Bounds from concavity in the spinless t–V model on the chain of linked triangles at n = 1/6

Spinless fermions move on an infinite one-dimensional lattice with sites A, B and C in each cell. Each cell's bonds, with the far end's cell offset in brackets, are of three types:
  α (in triangles): A–B, B–C
  β (in triangles): A–C
  γ (links): C–A(1)
Coordination numbers are 3 for A and C, and 2 for B.

  H = Σ_bonds [−t T_ij + V n_i n_j],

with T_ij = c†_i c_j + h.c. and n_i = c†_i c_i. Here t = 1 and V = 0.5. There are n = 1/6 fermions per site, or 1/2 per cell, and e is the ground-state energy per site. What do energy bounds at other values of V prove about w = ⟨∂H/∂V⟩ per site, in any ground state at V = 0.5?

Bounds on e and w are rounded outwards (lower ones down, upper ones up). Gaps come from the printed numbers.

Here w = (2/3)⟨n_i n_j on α bonds⟩ + (1/3)⟨n_i n_j on β bonds⟩ + (1/3)⟨n_i n_j on γ bonds⟩, averaged over equivalent terms. The ground state at V = 0.5 is a trial state at any other V, so e(V) ≤ e(0.5) + (V − 0.5)w. A lower bound at a larger V therefore limits w from below, and one at a smaller V from above.

Lower bounds come from Anderson's argument. In a symmetry-averaged state equivalent terms have equal means, so one cell of H − μ Σ n_i has the same mean as any cluster operator h with the same total coefficient for each type of term. That mean is at least the lowest level of h over all particle numbers. The equivalent sites are A ~ C. The coefficients are optimized on the sites A0 B0 C0 A1 B1 C1, and then on A0 B0 C0 A1 B1 C1 A2 B2 C2 A3 B3 C3 A4, in 2 s a point. Sites are named by position, so B1 is site B of cell 1. Upper bounds are from matrix-product states of bond dimension up to 56. The gap between the two is given relative to the energy that the upper bound gains over uncorrelated sites, filled at random.

At V = 0.5, with sites numbered from 1 as listed, the coefficients on six sites, at μ = −2.02, round to
  h = −1.38(T_12 + T_56)/2 − 0.62(T_23 + T_45)/2 − (T_13 + T_46)/2 − T_34 + 0.48(n_1 n_2 + n_5 n_6)/2 + 0.52(n_2 n_3 + n_4 n_5)/2 + 0.5(n_1 n_3 + n_4 n_6)/2 + 0.5 n_3 n_4 + 1.3(n_1 + n_6)/2 + 2.74(n_3 + n_4)/2 + 2.02(n_2 + n_5)/2.
With 0, 1, 2, … fermions the lowest levels are about 0.00, −0.356, −0.352, 0.73, 2.63, 4.56, 8.06. The proved minimum gives e ≥ [−0.3561 − 2.02 × 0.5]/3 ≥ −0.4554.

At V = 1, the coefficients on six sites, at μ = −1.97, round to
  h = −1.36(T_12 + T_56)/2 − 0.64(T_23 + T_45)/2 − (T_13 + T_46)/2 − T_34 + 0.98(n_1 n_2 + n_5 n_6)/2 + 1.02(n_2 n_3 + n_4 n_5)/2 + (n_1 n_3 + n_4 n_6)/2 + n_3 n_4 + 1.23(n_1 + n_6)/2 + 2.71(n_3 + n_4)/2 + 1.97(n_2 + n_5)/2.
The levels are about 0.00, −0.381, −0.379, 0.94, 3.15, 5.44, 9.91. The proved minimum gives e ≥ [−0.3811 − 1.97 × 0.5]/3 ≥ −0.4554.

The table's other lower bounds, including all those on 13 sites, come from separate certificates that are not shown. Unless stated otherwise, what follows uses the better lower bound in each row.
V | lower bound, 6 sites | lower bound, 13 sites | upper bound | uncorrelated sites | gap
0 | −0.4554 | −0.4305 | – | – | –
0.125 | −0.4554 | −0.4300 | – | – | –
0.25 | −0.4554 | −0.4295 | −0.4243 | 0.0093 | 1.2%
0.375 | −0.4554 | −0.4290 | – | – | –
0.5 | −0.4554 | −0.4286 | −0.4232 | 0.0185 | 1.2%
0.75 | −0.4554 | −0.4277 | – | – | –
1 | −0.4554 | −0.4270 | −0.4213 | 0.0370 | 1.2%
1.5 | −0.4554 | −0.4257 | – | – | –
2 | −0.4554 | −0.4246 | – | – | –

The chords from V = 0.5 are:
  to 0: w ≤ (−0.4232 + 0.4305)/0.5 ≤ 0.015
  to 0.125: w ≤ (−0.4232 + 0.4300)/0.375 ≤ 0.019
  to 0.25: w ≤ (−0.4232 + 0.4295)/0.25 ≤ 0.026
  to 0.375: w ≤ (−0.4232 + 0.4290)/0.125 ≤ 0.047
  to 0.75: w ≥ (−0.4277 + 0.4232)/0.25 ≥ −0.018
  to 1: w ≥ (−0.4270 + 0.4232)/0.5 ≥ −0.008
  to 1.5: w ≥ (−0.4257 + 0.4232) ≥ −0.003
  to 2: w ≥ (−0.4246 + 0.4232)/1.5 ≥ −0.001
So −0.001 ≤ w ≤ 0.015, from V = 2 and 0. The trial state has 0.004 (uncertified). With six sites the range is −0.022 to 0.065. The short chord to 0.75 is not the best, and over so small a step the gap 0.0054 amounts to 0.022 in w.

At V = 0.25 the best chords go to 2 and 0: w ≥ (−0.4246 + 0.4243)/1.75 ≥ −0.001 and w ≤ (−0.4243 + 0.4305)/0.25 ≤ 0.025, against 0.005 in the trial state.
At V = 1 the best chords go to 2 and 0: w ≥ (−0.4246 + 0.4213) ≥ −0.004 and w ≤ (−0.4213 + 0.4305) ≤ 0.010, against 0.003 in the trial state.
These two ranges overlap, so they do not prove that w changes at all. Concavity also fills in the table: e(0.625) is at least the average of −0.4286 and −0.4277, so at least −0.4282, and at most −0.4232 + 0.125 × (0.015) ≤ −0.4213.